Thermal correlation of the spin-½ transverse-field Ising antiferromagnet on the CdSO₄ net with two types of bond at T = 3

The infinite CdSO₄ net has sites A and B in each cell (x,y,z). With a bare letter meaning cell 0, the bonds of type 1 are the translates of A–A(0,1,0), A–B and B–B(1,0,0); those of type 2 are the translates of A–B(0,0,−1). Each site has Pauli matrices X, Y, Z, and H is the sum of XᵢXⱼ over bonds of type 1, (1/4) XᵢXⱼ over bonds of type 2 and −4 Zᵢ over sites. Bound ⟨X₁X₂⟩, where spin 1 is on A and spin 2 is on A(0,1,0), in any equilibrium state at temperature T = 3 that has all of H's symmetries.

Bounds are rounded outwards (lower ones down, upper ones up), unless marked "about". Gaps come from the printed numbers.

In equilibrium no local operator a can lower the free energy, which gives the energy–entropy balance ⟨a†[H,a]⟩/T ≥ ⟨a†a⟩ ln(⟨a†a⟩/⟨aa†⟩). The right side is convex, and so at least its tangent (1 + t)⟨a†a⟩ − c⟨aa†⟩ whenever c ≥ eᵗ.

Number the nearby sites 3 = A(0,−1,0), 4 = B, 5 = B(0,0,−1), 6 = A(0,2,0), 7 = B(0,1,0), 8 = B(0,1,−1). Then [H, X₁] = −8iY₁ and [H, Z₁] = −2iY₁X₂ − 2iY₁X₃ − 2iY₁X₄ − (1/2)iY₁X₅, and so on. Symmetry, with complex conjugation, reduces the averages needed below to m₁ = ⟨X₁X₂⟩, m₂ = ⟨Z₁Z₂⟩, m₃ = ⟨Y₁Y₂⟩, m₄ = ⟨X₁X₄⟩, m₅ = ⟨X₁X₅⟩, m₆ = ⟨X₂X₃⟩, m₇ = ⟨X₂X₄⟩, m₈ = ⟨X₂X₅⟩, m₉ = ⟨Z₁X₂X₄⟩, m₁₀ = ⟨X₁Z₂X₄⟩, m₁₁ = ⟨Z₁⟩, m₁₂ = ⟨Z₁X₂X₃⟩ and m₁₃ = ⟨Z₁X₂X₅⟩. Each inequality is scaled to whole numbers.

For a lower bound:
a = X₂ − X₁Z₂ − iY₁ + iZ₁Y₂ has ⟨a†a⟩ = 4 − 4m₂, ⟨aa†⟩ = 4 + 4m₂ and ⟨a†[H,a]⟩ = 20m₁ + 28m₃ − 8m₄ − 2m₅, and with t = −1/2, c = 5/8 gives 3 + 40m₁ + 27m₂ + 56m₃ − 16m₄ − 4m₅ ≥ 0.
a = Z₂ − iX₁Y₂ + iY₁X₂ − Z₁ has ⟨a†a⟩ = 4 − 4m₁ − 4m₂ − 4m₃, ⟨aa†⟩ = 4 + 4m₁ − 4m₂ + 4m₃ and ⟨a†[H,a]⟩ = 8 − 16m₁ − 8m₂ − 8m₃ − 8m₄ − 2m₅ + 8m₆ + 8m₇ + 2m₈, and with t = 2, c = 15/2 gives 31 + 55m₁ − 31m₂ + 59m₃ − 4m₄ − m₅ + 4m₆ + 4m₇ + m₈ ≥ 0.
The positive operator (1 − Y₁Y₂)(1 + X₁Z₂X₄) gives 1 − m₃ − m₉ + m₁₀ ≥ 0.
The positive operator (1 − Z₂)(1 + X₁X₄) gives 1 + m₄ − m₁₀ − m₁₁ ≥ 0.
Stationarity, ⟨[H, X₁Y₂]⟩ = 0, gives 16m₁ − 16m₃ + 4m₉ + 4m₁₁ + 4m₁₂ + m₁₃ = 0.
Added with weights 6, 5, 113, 113, 32, these make 399 + 1027m₁ + 7m₂ + 6m₃ − 3m₄ − 29m₅ + 20m₆ + 20m₇ + 5m₈ + 15m₉ + 15m₁₁ + 128m₁₂ + 32m₁₃ ≥ 0. As no m exceeds 1 in size, m₁ ≥ −679/1027, about −0.661.

For an upper bound:
a = Z₂ + X₁X₂ + Y₁Y₂ + Z₁ has ⟨a†a⟩ = 4, ⟨aa†⟩ = 4 and ⟨a†[H,a]⟩ = −12m₁ + 4m₃ − 8m₄ − 2m₅ + 8m₉ + 8m₁₂ + 2m₁₃, and with t = 0, c = 1 gives −6m₁ + 2m₃ − 4m₄ − m₅ + 4m₉ + 4m₁₂ + m₁₃ ≥ 0.
a = Z₂ + iX₁Y₂ − iY₁X₂ − Z₁ has ⟨a†a⟩ = 4 + 4m₁ − 4m₂ + 4m₃, ⟨aa†⟩ = 4 − 4m₁ − 4m₂ − 4m₃ and ⟨a†[H,a]⟩ = −8 − 16m₁ + 8m₂ − 8m₃ − 8m₄ − 2m₅ − 8m₆ − 8m₇ − 2m₈, and with t = 1, c = 11/4 gives 1 − 73m₁ − m₂ − 65m₃ − 8m₄ − 2m₅ − 8m₆ − 8m₇ − 2m₈ ≥ 0.
a = X₂ + iY₂ − X₁ − iY₁ has ⟨a†a⟩ = 4 − 2m₁ − 2m₃ − 4m₁₁, ⟨aa†⟩ = 4 − 2m₁ − 2m₃ + 4m₁₁ and ⟨a†[H,a]⟩ = −32 + 8m₁ − 4m₂ + 16m₃ − 4m₄ − m₅ + 4m₉ + 36m₁₁ + 4m₁₂ + m₁₃, and with t = −2, c = 1/7 gives −128 + 8m₁ − 28m₂ + 64m₃ − 28m₄ − 7m₅ + 28m₉ + 180m₁₁ + 28m₁₂ + 7m₁₃ ≥ 0.
The positive operator (1 + X₂X₄)(1 + X₁X₄) gives 1 + m₁ + m₄ + m₇ ≥ 0.
Stationarity, ⟨[H, X₁Y₂]⟩ = 0, gives −16m₁ + 16m₃ − 4m₉ − 4m₁₁ − 4m₁₂ − m₁₃ = 0.
Added with weights 34, 12, 1, 96, 41, these make −20 − 1632m₁ − 40m₂ + 8m₃ − 164m₄ − 65m₅ − 96m₆ − 24m₈ + 16m₁₁ ≥ 0. As no m exceeds 1 in size, m₁ ≤ 131/544, about 0.241.

Imposing this for every a on k connected sites, at 12 equally spaced t up to ±2.75, with stationarity and positive density matrices on k + 1 sites, is a semidefinite program. Gaps are relative to the size of the last interval's midpoint, −0.188.
k | shapes of k sites | unknown averages | m₁ ≥ | m₁ ≤ | gap | time
1 | 1 | 10 | −0.866 | 0.309 | 625% | 0.1 s
2 | 3 | 48 | −0.351 | −0.041 | 165% | 0.4 s
3 | 4 | 475 | −0.271 | −0.104 | 89% | 11 s

At k = 3, the range is [−0.711, 0.711] without the balance inequalities, [−0.327, −0.089] with only the negative t, [−0.310, −0.091] with only the positive t, and [−0.288, −0.102] with four t up to ±2.25. Leaving out stationarity gives [−0.362, −0.050]. At other temperatures, with the t spaced to suit, it is [−0.098, −0.065] at T = 12, [−0.194, −0.095] at T = 6, [−0.253, −0.098] at T = 3/2 and [−0.210, −0.106] at T = 3/4.